Power iteration with two-sided bounds for two electrons on a graph of five sites and eight bonds

The bonds ⟨ij⟩ are 1–2, 1–3, 2–3, 2–4, 2–5, 3–4, 3–5, 4–5. An up and a down electron hop with amplitude −t, and have energy U on the same site and V on bonded sites. Enclose the lowest eigenvalue E₀ for
  (a) t = 1; U = 8; V = 3
  (b) t = 2; U = −2; V = 1
  (c) t = 1 on 1–2, 1–3, 4–5 and 2 elsewhere; U = −8; V = 2

Bounds are rounded outwards (lower ones down, upper ones up). Percentages come from the rounded numbers as printed.

(a) Let ψ depend on the particles' sites, in the order named. No off-diagonal element is positive, so by Perron–Frobenius some ground state is nonnegative and has every symmetry. Up to the site permutations (2 3) and (4 5), and exchanging the electrons, the amplitudes (with their weights) are ψ₁ on [1,1] (1), ψ₂ on [1,2] (4), ψ₃ on [1,4] (4), ψ₄ on [2,2] (2), ψ₅ on [2,3] (2), ψ₆ on [2,4] (8), ψ₇ on [4,4] (2), ψ₈ on [4,5] (2). The weight w counts the configurations that share an amplitude. H is symmetric for the squared norm Σ wψ², and ⟨H⟩ = Σ wψ(Hψ)/Σ wψ². On the amplitudes, H acts as
  (Hψ)₁ = 8ψ₁ − 4ψ₂
  (Hψ)₂ = −ψ₁ + 2ψ₂ − 2ψ₃ − ψ₄ − ψ₅
  (Hψ)₃ = −2ψ₂ − ψ₃ − 2ψ₆
  (Hψ)₄ = −2ψ₂ + 8ψ₄ − 2ψ₅ − 4ψ₆
  (Hψ)₅ = −2ψ₂ − 2ψ₄ + 3ψ₅ − 4ψ₆
  (Hψ)₆ = −ψ₃ − ψ₄ − ψ₅ + ψ₆ − ψ₇ − ψ₈
  (Hψ)₇ = −4ψ₆ + 8ψ₇ − 2ψ₈
  (Hψ)₈ = −4ψ₆ − 2ψ₇ + 3ψ₈

For any positive ψ, E₀ lies between the least and the greatest ratio Hψ/ψ (Collatz–Wielandt), taken entry by entry. A well-chosen constant minus H amplifies the ground state. Apply 7 − H repeatedly, removing common factors. Each row gives valid bounds, rounded outwards, with the first entry that sets each, and the best are kept:
ψ | Hψ | least ratio | greatest ratio
(1, 1, 1, 1, 1, 1, 1, 1) | (4, −3, −5, 0, −5, −4, 2, −3) | −5.0000 (ψ₃) | 4.0000 (ψ₁)
(3, 10, 12, 7, 12, 11, 5, 10) | (−16, −26, −54, −32, −42, −35, −24, −24) | −5.3334 (ψ₁) | −2.4000 (ψ₈)
(37, 96, 138, 81, 126, 112, 59, 94) | (−88, −328, −554, −244, −424, −386, −164, −284) | −4.0145 (ψ₃) | −2.3783 (ψ₁)
The last ψ has ⟨H⟩ = (−3256 − 125952 − 305808 − 39528 − 106848 − 345856 − 19352 − 53392)/(1369 + 36864 + 76176 + 13122 + 31752 + 100352 + 6962 + 17672) ≤ −3.5177.

Hence −4.0145 ≤ E₀ ≤ −3.5177, a gap of 14% of the trial energy's depth below the best unsymmetrized configuration (at 0). Numerically (uncertified) E₀ ≈ −3.5509, so the lower bound has 93% of the slack.

(b) Now
  (Hψ)₁ = −2ψ₁ − 8ψ₂
  (Hψ)₂ = −2ψ₁ − ψ₂ − 4ψ₃ − 2ψ₄ − 2ψ₅
  (Hψ)₃ = −4ψ₂ − 2ψ₃ − 4ψ₆
  (Hψ)₄ = −4ψ₂ − 2ψ₄ − 4ψ₅ − 8ψ₆
  (Hψ)₅ = −4ψ₂ − 4ψ₄ + ψ₅ − 8ψ₆
  (Hψ)₆ = −2ψ₃ − 2ψ₄ − 2ψ₅ − 3ψ₆ − 2ψ₇ − 2ψ₈
  (Hψ)₇ = −8ψ₆ − 2ψ₇ − 4ψ₈
  (Hψ)₈ = −8ψ₆ − 4ψ₇ + ψ₈

Apply 2 − H repeatedly:
ψ | Hψ | least ratio | greatest ratio
(1, 1, 1, 1, 1, 1, 1, 1) | (−10, −11, −10, −18, −15, −13, −14, −11) | −18.0000 (ψ₄) | −10.0000 (ψ₁)
(12, 13, 12, 20, 17, 15, 16, 13) | (−128, −159, −136, −280, −235, −201, −204, −171) | −14.0000 (ψ₄) | −10.6666 (ψ₁)
(152, 185, 160, 320, 269, 231, 236, 197) | (−1784, −2307, −1984, −4304, −3599, −3057, −3108, −2595) | −13.4500 (ψ₄) | −11.7368 (ψ₁)
The last ψ has ⟨H⟩ = −16077672/1227824 ≤ −13.0944.

Hence −13.45 ≤ E₀ ≤ −13.0944, a gap of 3.2% of the trial energy's depth below the best unsymmetrized configuration (at −2). Numerically E₀ ≈ −13.1155, so the lower bound has 94% of the slack.

(c) Now
  (Hψ)₁ = −8ψ₁ − 4ψ₂
  (Hψ)₂ = −ψ₁ − 4ψ₃ − ψ₄ − ψ₅
  (Hψ)₃ = −4ψ₂ − ψ₃ − 2ψ₆
  (Hψ)₄ = −2ψ₂ − 8ψ₄ − 4ψ₅ − 8ψ₆
  (Hψ)₅ = −2ψ₂ − 4ψ₄ + 2ψ₅ − 8ψ₆
  (Hψ)₆ = −ψ₃ − 2ψ₄ − 2ψ₅ − ψ₆ − 2ψ₇ − 2ψ₈
  (Hψ)₇ = −8ψ₆ − 8ψ₇ − 2ψ₈
  (Hψ)₈ = −8ψ₆ − 2ψ₇ + 2ψ₈

Apply −H repeatedly:
ψ | Hψ | least ratio | greatest ratio
(1, 1, 1, 1, 1, 1, 1, 1) | (−12, −7, −7, −22, −12, −10, −18, −8) | −22.0000 (ψ₄) | −7.0000 (ψ₂)
(12, 7, 7, 22, 12, 10, 18, 8) | (−124, −74, −55, −318, −158, −137, −240, −100) | −14.4546 (ψ₄) | −7.8571 (ψ₃)
(124, 74, 55, 318, 158, 137, 240, 100) | (−1288, −820, −625, −4420, −2200, −1824, −3216, −1376) | −13.9241 (ψ₅) | −10.3870 (ψ₁)
The last ψ has ⟨H⟩ = −7864236/586908 ≤ −13.3994.

Hence −13.9241 ≤ E₀ ≤ −13.3994, a gap of 9.7% of the trial energy's depth below the best unsymmetrized configuration (at −8). Numerically E₀ ≈ −13.5079, so the lower bound has 79% of the slack.